The best shape of cluster for the Hubbard model on the triangular lattice at n = 1

Spin-½ electrons move on an infinite two-dimensional lattice. The bond vectors, in the lattice basis, are (1,0), (0,1), (1,1). Each site has six bonds.

  H = −Σ_bonds t T_ij + Σ_sites U d_i,

with T_ij = Σ_σ (c†_iσ c_jσ + h.c.), n_i = n_i↑ + n_i↓ and d_i = n_i↑ n_i↓. Here t = 1 and U = 16. There is n = 1 electron per site, and e is the ground-state energy per site.

Which of these clusters of six sites gives the highest lower bound on e? Sites are named by position, so 10 is the site at (1,0).
  (a) 01 02 10 11 13 22
  (b) 02 10 11 12 22 33
  (c) 00 01 02 10 12 22
  (d) 00 01 02 03 11 13
  (e) 01 10 11 12 13 22
  (f) 00 01 02 11 12 21
  (g) 00 01 02 10 11 12
  (h) 00 01 10 11 12 21
  (i) 00 01 02 11 12 22

Bounds are rounded outwards (lower ones down, upper ones up). Gaps come from the printed numbers.

Averaging a ground state over the lattice's symmetries keeps its energy and gives equivalent terms equal means. So if a cluster operator h has the same total coefficient, for each type of term, as one cell of H − μ Σ n_i, then e − μ = ⟨h⟩, which is at least the lowest level λ of h over all sectors of particle number and Sᶻ. Each bound has its own best μ, and a cluster's means refer to a mixture of the lowest states of h with the right density. A cell has three bonds, so with the sites numbered as listed, equal weights are:
cluster | bonds | shape | weight of a bond | of a site
(a) | 12 14 25 34 46 | tree | 3/5 | 1/6
(b) | 14 23 34 35 45 56 | triangle, three dangling sites | 1/2 | 1/6
(c) | 12 14 23 25 35 56 | triangle, three dangling sites | 1/2 | 1/6
(d) | 12 15 23 25 34 36 46 | two triangles | 3/7 | 1/6
(e) | 13 14 23 34 36 45 46 | two triangles, two dangling sites | 3/7 | 1/6
(f) | 12 14 23 24 25 35 45 46 | three triangles, one dangling site | 3/8 | 1/6
(g) | 12 14 15 23 25 26 36 45 56 | four triangles | 1/3 | 1/6
(h) | 12 13 14 24 25 34 36 45 46 | four triangles | 1/3 | 1/6
(i) | 12 14 23 24 25 35 45 46 56 | four triangles | 1/3 | 1/6

Upper bounds come from trial states. Uncorrelated sites, filled at random so as to minimize just the on-site terms, have energy 0. A Hartree–Fock state in a tripled cell (local spins up to 0.48, hardly any net spin) gives e ≤ −0.2741. Separate strips holding 5/6 of the bonds, in matrix-product states of bond dimension 120, give e ≤ −0.2665. A gap is the distance from a lower bound to −0.2741, relative to the energy 0.2741 gained over the uncorrelated sites.

Each bound is at its best μ. N lists the particle numbers in one optimal mixture, with uncertified probabilities.
cluster | equal weights | optimized weights | gap | N | seconds
(a) | −1.5715 | −1.1929 | 335% | 5 (0.033), 6 (0.933), 7 (0.034) | 0.8
(b) | −1.3407 | −0.8499 | 210% | 6 | 0.3
(c) | −1.3091 | −0.8746 | 219% | 5 (0.018), 6 (0.965), 7 (0.017) | 1
(d) | −1.0242 | −0.8811 | 221% | 6 | 0.4
(e) | −0.9987 | −0.6387 | 133% | 6 | 0.5
(f) | −0.8605 | −0.5978 | 118% | 5 (0.01), 6 (0.98), 7 (0.01) | 1
(g) | −0.7395 | −0.5773 | 111% | 6 | 0.7
(h) | −0.7466 | −0.5394 | 97% | 6 | 0.8
(i) | −0.7551 | −0.5558 | 103% | 6 | 0.4

Cluster (h) is best after optimization, while with equal weights (g) is best. Reweighting helps (b) most, by 0.4908.

The weights of (a), at μ = 8, round to
  h = −0.22 T_12 − 1.06 T_14 − 0.06 T_25 − 1.66(T_34 + T_46)/2 + 2.65 d_1 + 0.58 d_2 + 0.99(d_3 + d_6)/2 + 11.8 d_4 − 0.02 d_5 − 1.32 n_1 − 0.29 n_2 − 0.5(n_3 + n_6)/2 − 5.9 n_4 + 0.01 n_5.
With 0, 1, 2, … electrons the lowest levels are about 0.00, −6.35, −8.21, −8.69, −9.02, −9.194, −9.193, −9.194, −9.03, −8.69, −8.22, −6.35, 0.00. The proved minimum gives e ≥ −9.1945 + 8 = −1.1945. A separate certificate, not shown, has less rounded coefficients, and its own minimum over all particle numbers gives −1.1929.

The weights of (i), at μ = 7.42, round to
  h = −1.42(T_12 + T_14 + T_23 + T_35 + T_46 + T_56)/6 − 1.58(T_24 + T_25 + T_45)/3 + 1.09(d_1 + d_3 + d_6)/3 + 14.91(d_2 + d_4 + d_5)/3 − 0.28(n_1 + n_3 + n_6)/3 − 7.14(n_2 + n_4 + n_5)/3.
The levels are about 0.00, −3.50, −6.31, −7.64, −7.85, −7.970, −7.976, −7.76, −7.44, −7.05, −5.11, −1.98, 1.16. The proved minimum gives e ≥ −7.9765 + 7.42 = −0.5565. A separate certificate with less rounded coefficients gives −0.5558.

For (h), at μ = 7.47, h is the sum over rows of the coefficient times the average of the operators.
operators | equal share | mean at equal shares (uncertified) | optimized coefficient, rounded
T_ij, total −3:
  T_12, T_13 | 2/9 | 0.61 | −0.44
  T_14 | 1/9 | 0.34 | −0.54
  T_24, T_34 | 2/9 | 0.08 | −1
  T_25, T_36 | 2/9 | 0.61 | −0.31
  T_45, T_46 | 2/9 | 0.61 | −0.71
d_i, total 16:
  d_1 | 1/6 | 0.04 | 1.65
  d_2, d_3 | 1/3 | 0.04 | 3.65
  d_4 | 1/6 | 0.06 | 9.79
  d_5, d_6 | 1/3 | 0.03 | 0.91
n_i, total −7.47:
  n_1 | 1/6 | 0.98 | −0.75
  n_2, n_3 | 1/3 | 1.01 | −1.67
  n_4 | 1/6 | 1.02 | −4.74
  n_5, n_6 | 1/3 | 0.99 | −0.31
The levels are about 0.00, −5.00, −6.55, −7.32, −7.77, −7.994, −8.011, −7.77, −7.39, −6.59, −5.48, −4.21, 1.06. The proved minimum gives e ≥ −8.0109 + 7.47 = −0.5409. A separate certificate with less rounded coefficients gives −0.5394. Equal weights let ⟨T_45⟩ exceed ⟨T_24⟩ by 0.53, and the optimum brings both to about 0.36.

The gap 0.2653 of (h) splits among the terms of H by the difference of their uncertified means:
term | coefficient per site | mean in the bound | in the best trial state | part of the gap
T_ij | −3 | 0.36231 | 0.17828 | 0.552
d_i | 16 | 0.03423 | 0.01629 | −0.287

Two shapes can share H, each adding its own λ. Pairing (h) with (a), (b), (c), (d), (e), (f), (g) or (i) gains nothing at this precision.

Result: −0.5394 ≤ e ≤ −0.2741, a gap of 97%. The lower bound comes from the separate certificate for cluster (h).

With U tripled, the optimized bounds become (a) −0.3765, (b) −0.2792, (c) −0.2876, (d) −0.3027, (e) −0.2028, (f) −0.1974, (g) −0.1946, (h) −0.1691 and (i) −0.1905, so the lead is unchanged.